Three qubits on a triangle with antisymmetric exchange, and one mode with transverse coupling

With Pauli matrices X, Y, Z and an untruncated oscillator a, in units of a's quantum,
H = 0.5(Z₁ + Z₂ + Z₃) − 0.5(X₁Z₂ − Z₁X₂ − X₁Z₃ + Z₁X₃ + X₂Z₃ − Z₂X₃) + a†a + 0.5(X₁ + X₂ + X₃)(a + a†).
Bound the ground energy E from below, by sums of squares and by constraints on the ground state's moments.

Bounds are rounded outwards (lower ones down, upper ones up). Gaps and percentages come from the printed numbers, unless stated otherwise.

H is real and commutes with the relabelling (2 → 1, 3 → 2, 1 → 3) and the relabelling (3 → 1, 1 → 2, 2 → 3). A Ritz state with up to 16 quanta gives E ≤ −2.53804, which is S ≈ 0.735 below the uncoupled level at −1.803. Dropping the square A†A with A = 0.5(X₁ + X₂ + X₃) + a leaves −0.75 + 0.5(Z₁ + Z₂ + Z₃) − 0.5(X₁X₂ + X₁Z₂ − Z₁X₂ + X₁X₃ − X₁Z₃ + Z₁X₃ + X₂X₃ + X₂Z₃ − Z₂X₃), so E ≥ −2.7500, a gap of 0.29 S.

Any other squares A†A may be dropped too, if what remains acts on the qubits alone. Letting A combine a, a† and qubit operators of the same symmetry gives −2.5749, closing 83% of that gap. Further terms in A, the best pair first, with the runners-up in brackets:
(X₁X₂a + X₁X₃a + X₂X₃a) and (X₁X₂a† + X₁X₃a† + X₂X₃a†): −2.5448, 97% closed (in their place, the pair with (Z₁Z₂a + Z₁Z₃a + Z₂Z₃a) would reach about −2.5588 and that with (Y₁Y₂a + Y₁Y₃a + Y₂Y₃a) −2.5653).
(i(X₁Y₂a + Y₁X₃a + X₂Y₃a)) and (i(X₁Y₂a† + Y₁X₃a† + X₂Y₃a†)): −2.5423, 98% closed (in their place, the pair with (i(Y₁X₂a + X₁Y₃a + Y₂X₃a)) would reach about −2.5423 and that with Z₁Z₂Z₃a −2.5428).
Z₁Z₂Z₃a and Z₁Z₂Z₃a†: −2.5411, 99% closed (in their place, the pair with (Y₁Y₂Z₃a + Y₁Z₂Y₃a + Z₁Y₂Y₃a) would reach about −2.5416 and that with (i(X₁Y₂Z₃a + Y₁Z₂X₃a + Z₁X₂Y₃a)) −2.5419).
(Y₁Y₂Z₃a + Y₁Z₂Y₃a + Z₁Y₂Y₃a) and (Y₁Y₂Z₃a† + Y₁Z₂Y₃a† + Z₁Y₂Y₃a†): −2.5395, 99% closed (in their place, the pair with (X₁X₂Z₃a + X₁Z₂X₃a + Z₁X₂X₃a) would reach about −2.5396 and that with (Z₁a + Z₂a + Z₃a) −2.5399).

Pruned and rounded, such a certificate is H = R + Σ Qᵢⱼvᵢ†vⱼ, with Q positive semidefinite and given by its lower triangle:
v = (X₁ + X₂ + X₃, i(Y₁ + Y₂ + Y₃), Z₁X₂ + X₁Z₃ + Z₂X₃, X₁X₂X₃, X₁Z₂Z₃ + Z₁X₂Z₃ + Z₁Z₂X₃, a, a†),
Q = [0.274; −0.111, 0.104; 0.034, −0.065, 0.053; −0.015, 0.019, −0.02, 0.018; −0.01, 0.023, −0.017, 0.003, 0.008; 0.445, −0.069, −0.048, 0.014, 0.017, 0.95; 0.055, −0.069, 0.048, −0.014, −0.017, 0, 0.05].
Expanding reproduces H's terms with oscillators, here up to adjoints and relabelling:
X₁a: 0.445 + 0.055 = 0.5
a†a: 0.95 + 0.05 = 1
iY₁a: 0.069 − 0.069 = 0
Z₁X₂a: −0.048 + 0.048 = 0
X₁X₂X₃a: 0.014 − 0.014 = 0
X₁Z₂Z₃a: 0.017 − 0.017 = 0
What remains is R = −1.385 + 0.244(Z₁ + Z₂ + Z₃) − 0.388(X₁X₂ + X₁X₃ + X₂X₃) − 0.5(X₁Z₂ − Z₁X₂ − X₁Z₃ + Z₁X₃ + X₂Z₃ − Z₂X₃) − 0.218(Y₁Y₂ + Y₁Y₃ + Y₂Y₃) − 0.11(Z₁Z₂ + Z₁Z₃ + Z₂Z₃) − 0.122(X₁X₂Z₃ + X₁Z₂X₃ + Z₁X₂X₃) + 0.034(Y₁Y₂Z₃ + Y₁Z₂Y₃ + Z₁Y₂Y₃) + 0.138Z₁Z₂Z₃, whose lowest eigenvalue gives E ≥ −2.599. This short version closes 71% of the first gap.

Allowing every A that is linear in the oscillator is the same as minimizing ⟨H⟩ over moments of degree 2 with all ⟨A†A⟩ ≥ 0, and gives −2.5394. An eigenstate also has ⟨[H, O]⟩ = 0, which that optimum violates. Of the most violated cases, these four gain most, with shares from unrounded bounds:
[H, Z₁X₂a] = −0.5Z₁ − 0.5iY₁X₂ − 0.5Z₁X₂X₃ − Z₁X₂a + iZ₁Y₂a − i(Y₁X₂Z₃a − Z₁Y₂X₃a) − i(Y₁X₂a² + Y₁X₂a†a) has the mean 0.0078. Imposed alone, it closes 4.9% of what is left.
[H, X₁Z₂a] = −0.5Z₂ − 0.5iX₁Y₂ − 0.5X₁Z₂X₃ − X₁Z₂a + iY₁Z₂a + i(X₁Y₂Z₃a − Y₁Z₂X₃a) − i(X₁Y₂a² + X₁Y₂a†a) has the mean 0.0078. Imposed alone, it closes 4.9% of what is left.
[H, X₁X₂a²] = −X₁a − X₂a − X₁X₂X₃a + i(Y₁a² − Y₂a²) − 2X₁X₂a² + i(X₁Y₂a² + Y₁X₂a²) + i(X₁Y₂X₃a² − Y₁X₂X₃a²) has the mean −0.027. Imposed alone, it closes 4.3% of what is left.
[H, X₁Y₂Y₃a] = −0.5Y₂Y₃ + 0.5i(X₁Y₂Z₃ + X₁Z₂Y₃) + i(X₂Y₃a − Y₂X₃a) − i(X₁X₂Y₃a + X₁Y₂X₃a − Y₁Y₂Y₃a) − X₁Y₂Y₃a + i(X₁Y₂Z₃a² + X₁Y₂Z₃a†a + X₁Z₂Y₃a² + X₁Z₂Y₃a†a) has the mean 0.0092. Imposed alone, it closes 2.6% of what is left.
A ground state has ⟨O†[H, O]⟩ ≥ 0 as well, since O cannot lower its energy. One case limits the fourth moment:
O = a²: ⟨X₁a†²a + X₂a†²a + X₃a†²a + 2a†²a²⟩ ≤ 0.

In the table O runs over the products whose commutator fits the degree, and ⟨Oᵢ†[H, Oⱼ]⟩ is a positive matrix. A row keeps the bound from a subset of its constraints if that came out higher.
constraints | moments | lower bound | gap/S | time
degree 2: squares | 75 | −2.5394 | 0.0019 | 30 ms
and [H, O] | 75 | −2.53858 | 7.3e-4 | 40 ms
and O†[H, O] | 75 | −2.53839 | 4.8e-4 | 0.3 s
degree 4: squares alone | 185 | −2.5394 | 0.0019 | 0.2 s
and O†[H, O] for O = a² | 185 | −2.53868 | 8.7e-4 | 0.2 s
and [H, O] | 185 | −2.53819 | 2.0e-4 | 0.2 s
and O†[H, O] | 185 | −2.53819* | 2.0e-4 | 8 s
*Proved, but the solver was too inaccurate to tell whether these constraints give more.
Squares of degree 4 alone gain nothing, as their quartic terms cannot cancel. The solver's residuals are bounded with the ground state's ‖aᵏψ‖ ≤ 1.5ᵏ, which follows from taking those powers for O. Maximizing ⟨H⟩ under the last row's constraints gives E ≤ −2.5314 with no trial state.

With ⟨H⟩ held below the Ritz bound, the sixth row encloses these moments of the equal mixture of ground states:
moment | first row's optimum (uncertified) | proved
⟨Z₁⟩ | −0.397 | [−0.399, −0.395]
⟨X₁Z₂⟩ | within 1e-4 of 0 | [−0.06, 0.06]
⟨Z₁X₂⟩ | within 1e-4 of 0 | [−0.06, 0.06]
⟨X₁a⟩ | −1.262 | [−1.260, −1.254]
⟨a²⟩ | 1.893 | [1.882, 1.889]
⟨a†a⟩ | 1.840 | [1.823, 1.833]